The one-dimensional soft-Coulomb model of [Li–H–H–He]³⁺

Four electrons on a continuous line repel by w(r) = 1/√(r² + 0.5625), in atomic units. Fixed nuclei of charges 3, 1, 1 and 2 at x = −3.5, −2, −0.5 and 3.5 attract each with v(x) = −3/√((x + 3.5)² + 0.5625) − 1/√((x + 2)² + 0.5625) − 1/√((x + 0.5)² + 0.5625) − 2/√((x − 3.5)² + 0.5625). E is the lowest singlet, and E′ the lowest triplet. Nuclear repulsion is not included.

Bounds, including those on v and orbital energies, are rounded outwards (lower ones down, upper ones up). Gaps come from the printed numbers.

Cutting the line at ±10 with Neumann conditions can only lower E, and v ≥ −0.836 outside. With one, two, three or four electrons out there, their repulsion dropped and the rest bounded as below, the energy is at least −10.236 − 0.836 = −11.072, −7.765 − 2 × 0.836 = −9.437, −4.355 − 3 × 0.836 = −6.863 or −4 × 0.836 = −3.344. So a lower bound for |x| < 10 holds on the whole line, up to −11.072.

At the nuclei, v(−3.5) = −4 − 1/√2.8125 − 1/√9.5625 − 2/√49.5625 = −5.204, v(−2) = −3/√2.8125 − 4/3 − 1/√2.8125 − 2/√30.8125 = −4.079, v(−0.5) = −3/√9.5625 − 1/√2.8125 − 4/3 − 2/√16.5625 = −3.391 and v(3.5) = −3/√49.5625 − 1/√30.8125 − 1/√16.5625 − 8/3 = −3.519. Inside the cuts, orbitals 1 to 5 have energies of at least −4.355, −3.356, −2.790, −2.671, −2.116. Dropping w gives E ≥ −2 × 4.355 − 2 × 3.356 = −15.422.

A preliminary trial state gives E ≤ −12.24. Bazley's inequality w ≥ P[P(w + c)⁻¹P]⁻¹P − c holds for any projection P and shift c > 0. If P keeps the orbital products with energy under the cutoff −12.24 + 6c, all others stay at or above −12.24, and a finite matrix gives the bound. Projected singly, the pairs in the orbitals (1,1,2,2), even or odd under exchange, would trade means for harmonic means:
pair | number | ⟨w⟩ | 1/⟨1/(w + 0.1)⟩ − 0.1
(1,1) even | 1 | 0.985 | 0.898
(1,2) odd | 3 | 0.688 − 0.119 ≈ 0.569 | 0.508
(1,2) even | 1 | 0.688 + 0.119 ≈ 0.807 | 0.669
(2,2) even | 1 | 0.767 | 0.608
First order is about −15.422 + 0.985 + 3 × 0.569 + 0.807 + 0.767 ≈ −11.156. The cutoff −11.64 keeps 83 singlets and gives −12.281. The best trial state's main configurations in the first eight orbitals have these uncertified weights.
orbitals | energy | in that matrix's lowest state | in the best trial state
(1,1,2,3) | −2 × 4.355 − 3.356 − 2.790 = −14.856 | 0.8147 | 0.8060
(1,1,3,4) | −2 × 4.355 − 2.790 − 2.671 = −14.171 | 0.0681 | 0.0710
(1,1,2,4) | −2 × 4.355 − 3.356 − 2.671 = −14.737 | 0.0398 | 0.0392
(1,1,3,3) | −2 × 4.355 − 2 × 2.790 = −14.290 | 0.0239 | 0.0253
(1,2,3,4) | −4.355 − 3.356 − 2.790 − 2.671 = −13.172 | 0.0126 | 0.0132
(1,1,4,4) | −2 × 4.355 − 2 × 2.671 = −14.052 | 0.0100 | 0.0104
(1,1,3,5) | −2 × 4.355 − 2.790 − 2.116 = −13.616 | 0.0064 | 0.0071
all others | – | 0.0245 | 0.0278

Rayleigh–Ritz with walls at ±10 gives upper bounds, and gaps are relative to w's effect, 3.17.
c | cutoff | Neumann states | lower | upper | gap | time
0.1 | −11.64 | 83 | −12.281 | −12.242 | 1.2% | 0.097 s
0.3 | −10.44 | 223 | −12.263 | −12.246 | 0.54% | 0.14 s
0.7 | −8.04 | 1054 | −12.2526 | −12.2485 | 0.13% | 1.0 s
So −12.2526 ≤ E ≤ −12.2485. Removing electrons in turn (the least spin is lowest, by Lieb–Mattis) leaves [Li–H–H–He]⁴⁺ in [−10.2333, −10.2311], costing 2.0152 to 2.0215, then [Li–H–H–He]⁵⁺ in [−7.76450, −7.76448], costing 2.46660 to 2.46882, then [Li–H–H–He]⁶⁺ in [−4.35446, −4.35445], costing 3.41002 to 3.41005.

The same method encloses the other state.
state | bound without w (inside the cuts) | main orbitals and weight | lower | upper | minus E
lowest triplet | −14.856 | (1,1,2,3), 80% | −12.2508 | −12.2467 | [−0.0023, 0.0059]

Moving the four nuclei gives:
spacings | nuclear repulsion | that plus E | E′ − E (≥ 0 by Lieb–Mattis)
0.5, 0.5, 3 | 9.5174 | [−5.4097, −5.4036] | [0.0764, 0.0891]
1, 1, 3.5 | 6.6825 | [−6.7194, −6.7104] | [0.0017, 0.0200]
1.5, 1.5, 4 | 5.05928 | [−7.1934, −7.1892] | [0, 0.0059]
2, 2, 4.5 | 4.0570 | [−7.370, −7.354] | [0, 0.017]
3, 3, 5.5 | 2.9050 | [−7.461, −7.443] | [0, 0.018]
The total falls at each step outwards.